Choosing moments to bound the energy of a seven-site cluster with 15 bonds in the attractive Hubbard model

The seven sites have one orbital each, and the 15 bonds are 1–2–…–7, 1–4, 1–7, 2–4, 2–5, 2–6, 2–7, 3–6, 4–6 and 4–7. The Hamiltonian is H = −t Σ hᵢⱼ + U Σ nᵢ↑nᵢ↓, where hᵢⱼ = Σσ (c†ᵢσ cⱼσ + h.c.) hops along a bond. Here t = 1 and U = −2, so energies are in units of t.

E₀ is the lowest energy of this finite lattice model with four electrons. Which of 10 families of constraints raise a lower bound on it most cheaply?

Bounds are rounded outwards (lower ones down, upper ones up). Unless stated otherwise, gaps and percentages come from the printed numbers.

The one-electron levels are −4.543, −0.773, 0, 0.472, 1, 1.642 and 2.202, so four free electrons close a shell below a gap of 0.773, at a total of −10.63. With the interaction, the best determinant found gives E₀ ≤ −11.99005, and a Lanczos vector of spin 0 over 441 determinants gives E₀ ≤ −12.22272. Their difference, 0.23267, serves as the correlation energy.

A ground state makes the matrix ⟨A†B⟩ positive semidefinite for A, B in any list of operators, and has ⟨A†(Σnᵢ − 4)⟩ = 0, so the least ⟨H⟩ under these conditions is a lower bound. The first list has 1, cᵢσ, nᵢ, nᵢ↑nᵢ↓, cᵢ↑cᵢ↓, the spins Sᵢ and their adjoints. Averaging over spin rotations and the four permutations of the sites that preserve H leaves 92 unknown moments, and the bound is −14.63203, which up to rounding is the free value plus U for two pairs. No state has the optimal moments found. They make site 7 empty, single and double with probabilities p₀ = 0.671, p₁ = 0.000 and p₂ = 0.329, for which Cauchy–Schwarz limits √(⟨h₁₇⟩² + ⟨h₂₇⟩² + ⟨h₄₇⟩² + ⟨h₆₇⟩²) to √(8p₁)(√p₀ + √p₂) = 0.00, yet they have √(1.547² + 0.715² + 0.715² + 0.001²) = 1.85.

At site 1 the equations of motion are
  [c₁↑, H] = −c₂↑ − c₄↑ − c₇↑ − 2n₁↓c₁↑,
  [n₁↓c₁↑, H] = −2n₁↓c₁↑ − (n₁↓c₂↑ − S⁻₁c₂↓ + c†₂↓c₁↑c₁↓) − (n₁↓c₄↑ − S⁻₁c₄↓ + c†₄↓c₁↑c₁↓) − (n₁↓c₇↑ − S⁻₁c₇↓ + c†₇↓c₁↑c₁↓).
They suggest some of these 10 candidates, each taken together with adjoints, spin-rotated images and i ↔ j:
- Hubbard operators: nᵢ↓cᵢ↑ on the 7 sites
- bond hops: c†ᵢσ cⱼσ′ on the 15 bonds
- spin-dressed electrons: Sᶻᵢcⱼ↑ + S⁻ᵢcⱼ↓ on the 15 bonds
- charge-dressed electrons: nᵢcⱼ↑ on the 15 bonds
- pair-dressed holes: c†ⱼ↓cᵢ↑cᵢ↓ on the 15 bonds
- spin-3/2 operators: S⁺ᵢcⱼ↓ on the 15 bonds
- assisted hops: Σσ (nᵢ,−σ − ½)c†ᵢσ cⱼσ on the 15 bonds
- distant spin dressings: Sᶻᵢcₖ↑ + S⁻ᵢcₖ↓ on the 6 pairs i, k two bonds apart
- distant charge dressings: nᵢcₖ↑ on the 6 pairs i, k two bonds apart
- three-site density matrices: ρ ⪰ 0 on the 29 connected triples

Each round tries every candidate left. The table gives the share of the remaining gap that it closes, and in brackets the moments that it adds. Of those that close at least 2% and a third of the round's largest share, the best per added moment is kept. A row ends when its family is kept. We stop after six rounds. Figures for sets whose bounds aren't printed use unrounded values.

candidate | round 1 | round 2 | round 3 | round 4 | round 5 | round 6
Hubbard operators | 90% (34)
bond hops | 87% (194) | 23% (179) | 24% (163) | 18% (149) | 16% (96) | 0% (72)
spin-dressed electrons | 67% (218) | 30% (223) | 32% (309) | 49% (342) | 77% (300)
charge-dressed electrons | 25% (198) | 48% (203) | 52% (203) | 53% (272)
pair-dressed holes | 0% (192) | 30% (235) | 32% (321) | 38% (385) | 72% (399) | 79% (457)
spin-3/2 operators | 0% (207) | 0% (191) | 0% (191) | 0% (167) | 0% (136) | 12% (0)
assisted hops | 70% (465) | 4% (438) | 6% (422) | 6% (422) | 3% (380) | 0% (314)
distant spin dressings | 16% (65) | 38% (74) | 46% (91)
distant charge dressings | 0% (63) | 39% (72)
three-site density matrices | 85% (830) | 51% (796) | 45% (772) | 49% (748) | 67% (601) | 57% (506)

round | added | moments | largest block | seconds for the kept set | E₀ ≥ | gap/correlation energy
1 | Hubbard operators | 126 | 10 | 0.06 | −12.45179 | 98%
2 | distant charge dressings | 198 | 17 | 0.09 | −12.36193 | 60%
3 | distant spin dressings | 289 | 24 | 0.1 | −12.29815 | 32%
4 | charge-dressed electrons | 561 | 34 | 0.4 | −12.25785 | 15%
5 | spin-dressed electrons | 861 | 49 | 1.8 | −12.23094 | 3.5%
6 | pair-dressed holes | 1318 | 64 | 3.3 | −12.22442 | 0.73%

The distant charge dressings work together with the Hubbard operators: they raise the bound by under 0.001 in round 1, but by 0.08986 in round 2. Once the Hubbard operators are in, the gain from bond hops falls from 2.100 to 0.053. Leaving one family out of the final set multiplies its gap by 2.9 (Hubbard operators), 3.2 (distant charge dressings), 3.6 (distant spin dressings), 7.3 (charge-dressed electrons), 5.9 (spin-dressed electrons) and 4.8 (pair-dressed holes).

Here are some uncertified moments of the optima found, beside the symmetry-averaged trial state's. Spin correlations are left out where the energy needn't fix them yet.

moment | round 1 | round 2 | round 6 | trial state
⟨n₁⟩ | 0.958 | 1.002 | 1.130 | 1.133
⟨n₂⟩ | 0.433 | 0.432 | 0.423 | 0.423
⟨n₃⟩ | 0.525 | 0.504 | 0.443 | 0.442
⟨n₆⟩ | 0.563 | 0.580 | 0.588 | 0.588
⟨n₇⟩ | 0.563 | 0.545 | 0.550 | 0.549
⟨n₁↑n₁↓⟩ | 0.353 | 0.363 | 0.398 | 0.399
⟨n₂↑n₂↓⟩ | 0.068 | 0.068 | 0.059 | 0.058
⟨n₃↑n₃↓⟩ | 0.175 | 0.155 | 0.100 | 0.099
⟨n₆↑n₆↓⟩ | 0.133 | 0.138 | 0.122 | 0.122
⟨n₇↑n₇↓⟩ | 0.158 | 0.142 | 0.127 | 0.126
⟨h₁₂⟩ | 0.586 | 0.582 | 0.569 | 0.569
⟨h₁₇⟩ | 1.244 | 1.254 | 1.357 | 1.359
⟨h₂₃⟩ | 0.544 | 0.535 | 0.534 | 0.533
⟨h₂₄⟩ | 0.838 | 0.852 | 0.838 | 0.839
⟨h₂₆⟩ | 0.735 | 0.736 | 0.760 | 0.761
⟨S₁·S₂⟩ | – | – | −0.030 | −0.030
⟨S₁·S₇⟩ | – | – | −0.129 | −0.129
⟨S₂·S₃⟩ | – | – | −0.026 | −0.026
⟨S₂·S₄⟩ | – | – | −0.060 | −0.060

The mean occupations per one-electron orbital, each rounded on its own, are:

level | round 1 | round 2 | round 6 | trial state
−4.543 | 1.992 | 1.989 | 1.982 | 1.982
−0.773 | 1.604 | 1.634 | 1.821 | 1.824
0.000 | 0.262 | 0.238 | 0.081 | 0.079
0.472 | 0.107 | 0.093 | 0.066 | 0.065
1.000 | 0.014 | 0.007 | 0.004 | 0.004
1.642 | 0.020 | 0.034 | 0.036 | 0.036
2.202 | 0.001 | 0.004 | 0.010 | 0.010

With the multipliers checked in interval arithmetic, the families kept give −12.22442 ≤ E₀ ≤ −12.22272. For other values of U, here is the bracket with the first list and Hubbard operators, and the share of it that one more family closes.

U | −8 | 1 | 2 | 4 | 8 | 16
E₀ ≤ | −20.066 | −10.077 | −9.648 | −9.039 | −8.340 | −7.710
E₀ ≥ | −20.881 | −10.134 | −9.831 | −9.488 | −9.075 | −8.621
bond hops | 23% | 25% | 28% | 31% | 32% | 30%
spin-dressed electrons | 16% | 68% | 73% | 76% | 76% | 73%
charge-dressed electrons | 55% | 51% | 50% | 47% | 41% | 40%
pair-dressed holes | 23% | 29% | 23% | 16% | 14% | 15%
spin-3/2 operators | 0% | 0% | 0% | 0% | 0% | 0%
assisted hops | 13% | 5% | 5% | 11% | 17% | 24%
distant spin dressings | 13% | 58% | 60% | 60% | 59% | 56%
distant charge dressings | 16% | 39% | 30% | 21% | 18% | 16%
three-site density matrices | 59% | 52% | 51% | 52% | 56% | 59%